Spin conditions in density-matrix bounds: N₃⁺ with N1–N2–N3 at 135°, (4e, 4o)

The model geometry, chosen for the triplet, is linear, with these bond lengths in Å: N1–N2, N2–N3 1.18. From there the angle N1–N2–N3 is set to 135°. H is the Coulomb Hamiltonian of 4 electrons in the 4 natural orbitals of a CASSCF/def2-SVP solution, averaged equally over ³B₁ and ¹B₁, with 8 inner orbitals (5 a₁, 3 b₂) kept full. This finite model is defined by its integrals in double precision, and its lower bounds say nothing about the continuum.

Orbitals (C2v labels; main atomic weights):
1 (b₁): π(N–N); N2 2p 57%, N1/N3 2p 42%
2 (a₂): nonbonding π; N1/N3 2p 99%
3 (b₂): nonbonding; N1/N3 2p 98%
4 (b₁): π*(N–N); N1/N3 2p 58%, N2 2p 42%

The determinant Φ with occupations |2110⟩ and unpaired spins up lies at −162.6650 hartree. E is H's lowest triplet eigenvalue, in millihartree (mEh) from there, and −E will be called the correlation energy. How much does each way of imposing the spin tighten the lower bound, and can the bounds order the triplet and the singlet of this H?

Energy bounds are rounded outwards (lower ones down, upper ones up). The gaps and percentages that follow come from the printed numbers, and are rounded up where marked ≤.

⟨H⟩ is linear in the one- and two-electron density matrices (the moments), so its minimum under conditions that every state obeys is a lower bound, here certified in interval arithmetic. The minimizing moments are called the optimum. With annihilators a, occupations n = a†a and their total N, ⟨B†B⟩ ≥ 0 for any linear combination B of monomials aa (D), a†a† (Q) or a†a (G). For aaa (T1) or a†aa (T2), the three-electron terms cancel in ⟨B†B + BB†⟩ ≥ 0. T2′ is ⟨B†B + CC†⟩ ≥ 0, where C is of type a†aa and B adds single annihilators to it.

Full CI (5 ³B₁ functions) gives a state Ψ with the leading weights |2110⟩ 0.925, |1111⟩ 0.056, |0112⟩ 0.019 and occupations 1.906, 1.000, 1.000, 0.094. Ψ proves E ≤ −58.336 and is numerically exact, so a lower bound's gap to that is its own slack. The lowest singlet (¹B₁, led by |2110⟩ 0.933, |1111⟩ 0.049) is at most −13.250 and the lowest quintet (⁵B₁, led by |1111⟩ 1.00) is at most 272.5.

With only ⟨X(N − 4)⟩ = 0, for X = 1 or a†a, every spin is admitted. ⟨X(S_z − 1)⟩ = 0 admits every S ≥ 1. ⟨S²⟩ = 2 on spin-averaged moments admits mixtures, such as 2/3 singlet and 1/3 quintet (2/3×0 + 1/3×6 = 2). Those trial states give 2/3×(−13.250) + 1/3×272.5 ≈ 82.0, which is above E, so this mixture does no harm. One can also fix ⟨S²⟩ together with any S_z of the triplet. In the top component, S_z = 1, which is Ψ's and has 3 ↑ and 1 ↓ electrons, ⟨S₋S₊⟩ = 2 − 1×2 = 0, so ⟨XS₊⟩ = 0 as well.

Lower bounds on E, with gaps over the correlation energy:
imposed | moments | DQG | DQG+T1 | DQG+T1+T2′ | seconds | ⟨S²⟩ at DQG
no spin | 35 | −65.62 (12%) | −59.543 (2.1%) | −58.340 (0.0069%) | 0.02/0.03/0.07 | 1.85
S², averaged | 35 | −63.29 (8.5%) | −58.865 (0.91%) | −58.339 (0.0051%) | 0.02/0.03/0.05 | 2.00
S_z = 1 alone | 70 | −58.337 (≤ 0.0018%) | −58.337 (≤ 0.0018%) | −58.337 (≤ 0.0018%) | 0.03/0.05/0.09 | 2.00
S², S_z = 0 | 70 | −61.03 (4.6%) | −58.337 (≤ 0.0018%) | −58.337 (≤ 0.0018%) | 0.03/0.04/0.09 | 2.00
S², S_z = 1, S₊ | 70 | −58.337 (≤ 0.0018%) | −58.337 (≤ 0.0018%) | −58.337 (≤ 0.0018%) | 0.03/0.04/0.1 | 2.00

The top component closes 99.98% of the averaged DQG gap. In a true triplet, the projection theorem gives that component's n↑, n↓ = n/2 ± 1/2 ⟨s·S⟩ for an orbital with occupation n and spin s. At the DQG optima (uncertified):
orbital | n↑, n↓ in Ψ | top component | averaged n | averaged ⟨s·S⟩ | implied n↑, n↓
1 | 0.970, 0.936 | 0.970, 0.936 | 1.901 | 0.012 | 0.957, 0.945
2 | 0.967, 0.033 | 0.967, 0.033 | 1.001 | 0.941 | 0.971, 0.030
3 | 0.999, 0.001 | 0.999, 0.001 | 1.000 | 1.034 | 1.017, −0.017
4 | 0.064, 0.030 | 0.064, 0.030 | 0.098 | 0.012 | 0.055, 0.043
No triplet has n₃↑ = 1.017 or n₃↓ = −0.017.

With averaged moments, the DQG optimum violates T1, for example on orbitals 1 [π(N–N)], 2 [nonbonding π] and 4 [π*(N–N)]. For B = a₄↑a₂↑a₁↑ (braces are anticommutators), {B†, B} = n₁↑n₂↑n₄↑ + (1−n₁↑)(1−n₂↑)(1−n₄↑) = 1 − n₁↑ − n₂↑ − n₄↑ + n₁↑n₂↑ + n₁↑n₄↑ + n₂↑n₄↑ has the mean 0.001 in the averaged Ψ, but −0.011 in that optimum.

With averaged moments, the DQG optimum violates T2, for example on orbitals 1 [π(N–N)], 2 [nonbonding π] and 4 [π*(N–N)]. For B = a†₂↓a₄↑a₁↑, {B†, B} = n₁↑(1−n₂↓)n₄↑ + (1−n₁↑)n₂↓(1−n₄↑) = n₂↓ − n₁↑n₂↓ + n₁↑n₄↑ − n₂↓n₄↑ has the mean 0.001 in the averaged Ψ, but −0.008 in that optimum.

The singlet is bounded with averaged moments and ⟨S²⟩ = 0. With the top component's bounds and the two trial energies, that encloses its height above the triplet.
conditions | singlet ≥ | at least | at most
DQG | −23.59 | −23.59 − (−58.336) = 34.746 | −13.250 − (−58.337) = 45.087
DQG+T1 | −18.01 | −18.01 − (−58.336) = 40.326 | −13.250 − (−58.337) = 45.087
DQG+T1+T2′ | −13.457 | −13.457 − (−58.336) = 44.879 | −13.250 − (−58.337) = 45.087
DQG proves that the triplet is the lower of the two in these orbitals, and the last rung pins the splitting to a width of 0.208, or 0.46% of the trial energies' difference.